The order of the low levels of two electrons on charges 3/2 and 1/2 at R = 1 bohr

Two electrons move in the continuum around fixed point charges: X(1) and X(2) are a distance R apart, where R = 1. In atomic units Ĥ = h₁ + h₂ + 1/r₁₂, with h = −∇²/2 − (3/2)/r_X(1) − (1/2)/r_X(2). Energies omit the Coulomb energy among the centres, (3/4)/1 = 0.75. The point group is C∞v, of whose rotations about the z axis only multiples of 45° are used to sort the states. Levels are numbered 1¹Σ⁺, 2¹Σ⁺, … in each sector. How much of their order can be proved?

Bounds are rounded outwards (lower ones down, upper ones up). Gaps come from the printed numbers.

The states of h below −0.105 are counted by the eigenvalues above 1 of its Birman–Schwinger kernel. Expanding that in 1300 Sturmians, with a bound on the rest, shows that eigenvalue number 31 is at most 0.889, so there are only 30: 10×σ + 6×π + 3×δ + φ. Gaussian orbitals |i⟩ approximate those, and 5×σ + 3×π + δ more allow for correlation. Bounds on their residuals prove h ≥ Σ eᵢ|i⟩⟨i| − 0.105(1 − P), where P projects on all 43. These are the main ones used below, with their radius about the centre of charge, their mean inverse distance from each kind of centre (which shows where they sit) and their e:

orbital | √⟨r²⟩ | ⟨1/r_X(1)⟩ | ⟨1/r_X(2)⟩ | e
1σ | 1.06 | 1.57 | 1.01 | −1.5947
2σ | 2.55 | 0.56 | 0.63 | −0.5424
1π | 2.86 | 0.47 | 0.45 | −0.4806
3σ | 3.62 | 0.44 | 0.36 | −0.4438

Without repulsion a configuration has its bare energy, the sum of its e. A state with an electron outside P is only known to lie above −1.5947 − 0.105 = −1.6997, a ceiling on every bound from these orbitals. Bazley's projection restores part of the repulsion: by Cauchy–Schwarz, 1/r₁₂ is at least the operator that is (Q r₁₂ Q)⁻¹ on a set Q of configurations and 0 elsewhere, so that replacement lowers every level. Here Q holds all 1849 products, and the true Ĥ in the same space gives upper bounds (12 s). Each gap is relative to the level's distance below the one-electron ion at −1.594.

level | leading configuration (uncertified) | its bare energy | lower | upper | gap
1¹Σ⁺ | (1σ)² 91% | −1.5947 − 1.5947 = −3.1894 | −2.345 | −2.312 | 4.6%
1³Σ⁺ | 1σ 2σ 45% | −1.5947 − 0.5424 = −2.1371 | −1.764 | −1.762 | 1.2%
2³Σ⁺ | 1σ 3σ 45% | −1.5947 − 0.4438 = −2.0385 | −1.742 | −1.739 | 2.1%
2¹Σ⁺ | 1σ 3σ 26% | −1.5947 − 0.4438 = −2.0385 | −1.734 | −1.729 | 3.7%
1³Π | 1σ 1π 69% | −1.5947 − 0.4806 = −2.0753 | −1.731 | −1.728 | 2.2%
3¹Σ⁺ | 1σ 3σ 28% | −1.5947 − 0.4438 = −2.0385 | −1.723 | −1.719 | 3.2%
1¹Π | 1σ 1π 54% | −1.5947 − 0.4806 = −2.0753 | −1.718 | −1.715 | 2.5%

The same calculation puts every other level at −1.700 or above, so exactly 3·1 + 1·2 + 2·3 + 1·6 = 17 states lie lower, counting each level's spin and spatial degeneracy. The proved order is 1¹Σ⁺ < 1³Σ⁺ < 2³Σ⁺ < {2¹Σ⁺, 1³Π} < 3¹Σ⁺ < 1¹Π, with overlapping enclosures in braces.

Separate Temple–Lehmann bounds with correlated Gaussians, listed only where they beat Bazley's and at least halve the gap, narrow 1¹Σ⁺ to [−2.31591105, −2.31590932], 1³Σ⁺ to [−1.76295, −1.762668] and 2³Σ⁺ to [−1.74069, −1.74015].

Where one configuration makes up at least half of both a triplet and a singlet of the same symmetry, the best of these enclosures test Hund's rule. The means are those of the pure configuration in each spin:

configuration | levels | ⟨r₁₂⟩ | ⟨1/r₁₂⟩ | singlet − triplet | lower level
1σ 1π | 1³Π, 1¹Π | 2.89, 2.69 | 0.415, 0.493 | [0.010, 0.016] | triplet